The binding threshold of a well with an algebraic tail in five dimensions

(a) A particle in five dimensions has H = −∇² + V with V = gP and P = 1/(1 + r²)² − (5/2)/(1 + r²)³ (ħ²/2m = 1). Enclose the coupling g* > 0 above which it has a negative level with angular momentum ℓ = 1.
(b) As in (a), with ℓ = 2.

Bounds are rounded outwards (lower ones down, upper ones up). Gaps and percentages come from the rounded numbers as printed.

(a) Writing ψ = rYf(r), with Y a spherical harmonic, makes f a radial function in 7 dimensions, with ∇²f = f″ + 6f′/r and weight r⁶. Put y = 1/(1 + r²) ∈ (0, 1], so that y′ = −2ry², r² = 1/y − 1 and P = y² − 5y³/2. For real W(r), integrating ‖f′ + Wf‖² by parts gives H = A†A + U, with A = d/dr + W and U = V + div W − W², where div W = W′ + 6W/r. As A†A ≥ 0, H ≥ inf U, and a number lies under U if the difference can be written with no negative term. If U ≥ 0 at some g, nothing binds there or at any smaller g.

At g = 58, W = r(5y + 8y²) has
  div W = 25y + 34y² + 32y³ and W² = 25y + 55y² − 16y³ − 64y⁴
  U = 37y² − 97y³ + 64y⁴ = 64y²(y − 3/4)² + y²(1 − y) ≥ 0
so g* ≥ 58.

Take f = φ = y⁵. Averaging over the normalized φ², ⟨yⁿ⁺¹⟩/⟨yⁿ⟩ = (2n + 13)/(2(n + 10)), so ⟨y⟩ = 13/20, ⟨y²⟩ = 39/88 and ⟨y³⟩ = 221/704. Then
  kinetic = ⟨100y − 100y²⟩ = 65 − 975/22 = 455/22
  potential/g = ⟨y² − 5y³/2⟩ = 39/88 − 1105/1408 = −481/1408
so it binds once g > (455/22)/(481/1408) = 2240/37, and g* ≤ 2240/37 < 60.55.

So 58.00 ≤ g* ≤ 60.55, a gap of 4.3% of g* itself. Numerically (uncertified) g* ≈ 59.862. On the same scale the lower bound misses it by 3.1%, and the upper by 1.1%.

(b) Writing ψ = r²Yf(r), with Y a spherical harmonic, makes f a radial function in 9 dimensions, with ∇²f = f″ + 8f′/r and weight r⁸. For real W(r), integrating ‖f′ + Wf‖² by parts gives H = A†A + U, with A = d/dr + W and U = V + div W − W², where div W = W′ + 8W/r.

At g = 102, W = r(7y + 11y²) has
  div W = 49y + 69y² + 44y³ and W² = 49y + 105y² − 33y³ − 121y⁴
  U = 66y² − 178y³ + 121y⁴ = 121y²(y − 89/121)² + 65y²/121 ≥ 0
so g* ≥ 102.

Take f = φ = y⁸. Averaging over the normalized φ², ⟨yⁿ⁺¹⟩/⟨yⁿ⟩ = (2n + 23)/(2(n + 16)), so ⟨y⟩ = 23/32, ⟨y²⟩ = 575/1088 and ⟨y³⟩ = 1725/4352. Then
  kinetic = ⟨256y − 256y²⟩ = 184 − 2300/17 = 828/17
  potential/g = ⟨y² − 5y³/2⟩ = 575/1088 − 8625/8704 = −4025/8704
so it binds once g > (828/17)/(4025/8704) = 18432/175, and g* ≤ 18432/175 < 105.33.

So 102.00 ≤ g* ≤ 105.33, a gap of 3.2% of g* itself. Numerically (uncertified) g* ≈ 104.602. On the same scale the lower bound misses it by 2.5%, and the upper by 0.70%.